A one-dimensional cluster A₃B₃ with contact forces

The real line holds three bosons A of mass 1 and three bosons B of mass 9. H = Σpᵢ²/2mᵢ + Σgᵢⱼδ(xᵢ − xⱼ) over 15 pairs (ħ = 1), where g(AA) = −2, g(AB) = −1 and g(BB) = 0. Is A₃B₃ stable, and where is the bottom E of its spectrum?

Decimal bounds, including those on the margin of stability, are rounded outwards (lower ones down, upper ones up). Percentages come from the printed bounds.

A pair of reduced mass μ has the cusp exp(−κ|x|), with κ = −μg: κ(AA) = 2 × 1/2 = 1, κ(AB) = 1 × 9/10 = 9/10 and κ(BB) = 0 × 9/2 = 0. So A₂ is bound at −½ × 1 × 2 = −1 and AB is bound at −½ × 9/10 × 1 = −9/20.

Hall–Post: the internal kinetic energy is the sum of the pairs' relative ones with weights (mᵢ + mⱼ)/30, and each weight divides that pair's energy. That gives E ≥ −3 × 1/(1/15) − 9 × (9/20)/(1/3) = −1143/20 = −57.1500.

Barta: E is at least the least Hψ/ψ of any positive ψ. The product ψ of the 15 cusps cancels every δ, and decays in each gap at the rate a = Σκ of the pairs spanning it. With vᵢ = −∂ᵢ ln ψ/mᵢ, the ten orderings up to reflection have
ordering | a | v | Hψ/ψ = −Σ½mv² | probability, rounded to sum to 1
AAABBB | 47/10, 37/5, 81/10, 27/5, 27/10 | −47/10, −27/10, −7/10, 3/10, 3/10, 3/10 | −323/20 | 0.0645
AABABB | 47/10, 37/5, 13/2, 27/5, 27/10 | −47/10, −27/10, 1/10, 11/10, 3/10, 3/10 | −323/20 | 0.0804
AABBAB | 47/10, 37/5, 13/2, 28/5, 27/10 | −47/10, −27/10, 1/10, 1/10, 29/10, 3/10 | −1939/100 | 0.0775
AABBBA | 47/10, 37/5, 13/2, 28/5, 47/10 | −47/10, −27/10, 1/10, 1/10, 1/10, 47/10 | −2587/100 | 0.0445
ABAABB | 47/10, 28/5, 13/2, 27/5, 27/10 | −47/10, −1/10, −9/10, 11/10, 3/10, 3/10 | −1291/100 | 0.1062
ABABAB | 47/10, 28/5, 13/2, 28/5, 27/10 | −47/10, −1/10, −9/10, 1/10, 29/10, 3/10 | −323/20 | 0.1024
ABABBA | 47/10, 28/5, 13/2, 28/5, 47/10 | −47/10, −1/10, −9/10, 1/10, 1/10, 47/10 | −2263/100 | 0.0589
ABBAAB | 47/10, 28/5, 13/2, 28/5, 27/10 | −47/10, −1/10, −1/10, 9/10, 29/10, 3/10 | −323/20 | 0.1024
BAAABB | 27/10, 28/5, 13/2, 27/5, 27/10 | −3/10, −29/10, −9/10, 11/10, 3/10, 3/10 | −643/100 | 0.1849
BAABAB | 27/10, 28/5, 13/2, 28/5, 27/10 | −3/10, −29/10, −9/10, 1/10, 29/10, 3/10 | −967/100 | 0.1783
The least value, in AABBBA, proves E ≥ −2587/100 = −25.8700. The probabilities go as 1/Πa, and averaging with their unrounded values gives E ≤ −13.9185.

The v need not be a gradient. Squaring ∂ᵢ + mᵢvᵢ proves E ≥ −max Σ½mv² whenever the separation speeds of two neighbours, before and after their exchange, add up to at least −2g: 4 for AA, 2 for AB and 0 for BB. The optimum rounds to this, with v reversed and negated in mirror images.
ordering | v | Σ½mv²
AAABBB | −4.81, −2.81, −0.81, 0.31, 0.31, 0.31 | 17.1415
AABABB | −4.65, −2.65, −0.25, 0.63, 0.5, 0.5 | 17.0522
AABBAB | −4.44, −2.44, −0.08, −0.08, 2.05, 0.69 | 17.1349
AABBBA | −4.15, −2.15, 0.11, 0.11, 0.11, 3.47 | 17.1063
ABAABB | −4.46, −0.74, −1.14, 0.86, 0.64, 0.64 | 17.116
ABABAB | −4.27, −0.61, −0.97, 0.1, 2.32, 0.82 | 17.02335
ABABBA | −4.01, −0.46, −0.72, 0.28, 0.28, 3.78 | 17.10125
ABBAAB | −4.02, −0.42, −0.42, 0.51, 2.51, 0.96 | 17.0951
BAAABB | −1.21, −2.93, −0.93, 1.07, 0.76, 0.76 | 17.0842
BAABAB | −1.09, −2.75, −0.75, 0.25, 2.56, 0.96 | 17.1142
In AABBBA, for instance, AA has 2 × 2 = 4, AB has 2.26 − 0.26 = 2 with ABABBA, BB has 2 × 0 = 0 and BA has 3.36 − 1.36 = 2 with AABBAB. Hence E ≥ −17.1415.

For an upper bound, let the rate in a gap depend freely on the two groups that it separates: a = 4.2 for A–A₂B₃, 5.8 for B–A₃B₂, 6.9 for A₂–AB₃, 8.1 for AB–A₂B₂, 8.4 for B₂–A₃B, 8.1 for A₃–B₃ and 9 for A₂B–AB₂.
ordering | probability | v | Σ½mv² | contacts Σga
AAABBB | 0.1148 | −4.2, −2.7, −1.2, −1/30, 13/45, 29/45 | 15.43 | −8.4 − 13.8 − 8.1 = −30.3
AABABB | 0.1034 | −4.2, −2.7, −7/30, 0.6, 13/45, 29/45 | 15.13 | −8.4 − 6.9 − 9 − 8.4 = −32.7
AABBAB | 0.1072 | −4.2, −2.7, −7/30, 0.1, 2.3, 29/45 | 17.27 | −8.4 − 6.9 − 8.1 − 5.8 = −29.2
AABBBA | 0.1480 | −4.2, −2.7, −7/30, 0.1, 13/30, 4.2 | 22.42 | −8.4 − 6.9 − 4.2 = −19.5
ABAABB | 0.0880 | −4.2, −13/30, −0.9, 0.6, 13/45, 29/45 | 12.49 | −4.2 − 8.1 − 18 − 8.4 = −38.7
ABABAB | 0.0913 | −4.2, −13/30, −0.9, 0.1, 2.3, 29/45 | 14.63 | −4.2 − 8.1 − 9 − 8.1 − 5.8 = −35.2
ABABBA | 0.1261 | −4.2, −13/30, −0.9, 0.1, 13/30, 4.2 | 19.78 | −4.2 − 8.1 − 9 − 4.2 = −25.5
ABBAAB | 0.0913 | −4.2, −13/30, −0.1, 0.9, 2.3, 29/45 | 14.63 | −4.2 − 9 − 16.2 − 5.8 = −35.2
BAAABB | 0.0638 | −29/45, −2.3, −0.9, 0.6, 13/45, 29/45 | 7.343 | −5.8 − 16.2 − 18 − 8.4 = −48.4
BAABAB | 0.0661 | −29/45, −2.3, −0.9, 0.1, 2.3, 29/45 | 9.478 | −5.8 − 16.2 − 9 − 8.1 − 5.8 = −44.9
The unrounded entries give E ≤ −16.1136, and sums of 3, 8 and 24 such functions, which lack in–out correlation between identical particles, give −16.2294, −16.3001 and −16.3304 (1.4 s).

Against E ≤ −16.3304, relative gaps are 250% for Hall–Post, 58% for Barta and 4.7% for the unrounded v, whose bound is −17.0999 (40 ms). Uncertified, the optimum's multipliers (and the trial state) give probability 0.207 (0.154) to AABBBA, 0.161 (0.134) to ABABBA and 0.121 (0.115) to AAABBB, the trial state's three likeliest orderings, while ⟨δ⟩ is 2.11 (2.03) for AA, 2.40 (2.27) for AB and 2.20 (2.66) for BB.

The same bound on the fragments gives thresholds of at least −11.8791 for B + A₃B₂, at least −7.6381 for A + A₂B₃, at least −7.4195 for B₂ + A₃B, at least −5.3192 for AB + A₂B₂, −4 for A₃ + B₃, at least −3.8391 for A₂B + AB₂ and at least −3.2853 for A₂ + AB₃. So A₃B₃ is stable, by at least 4.4513, or about 27% of |E|.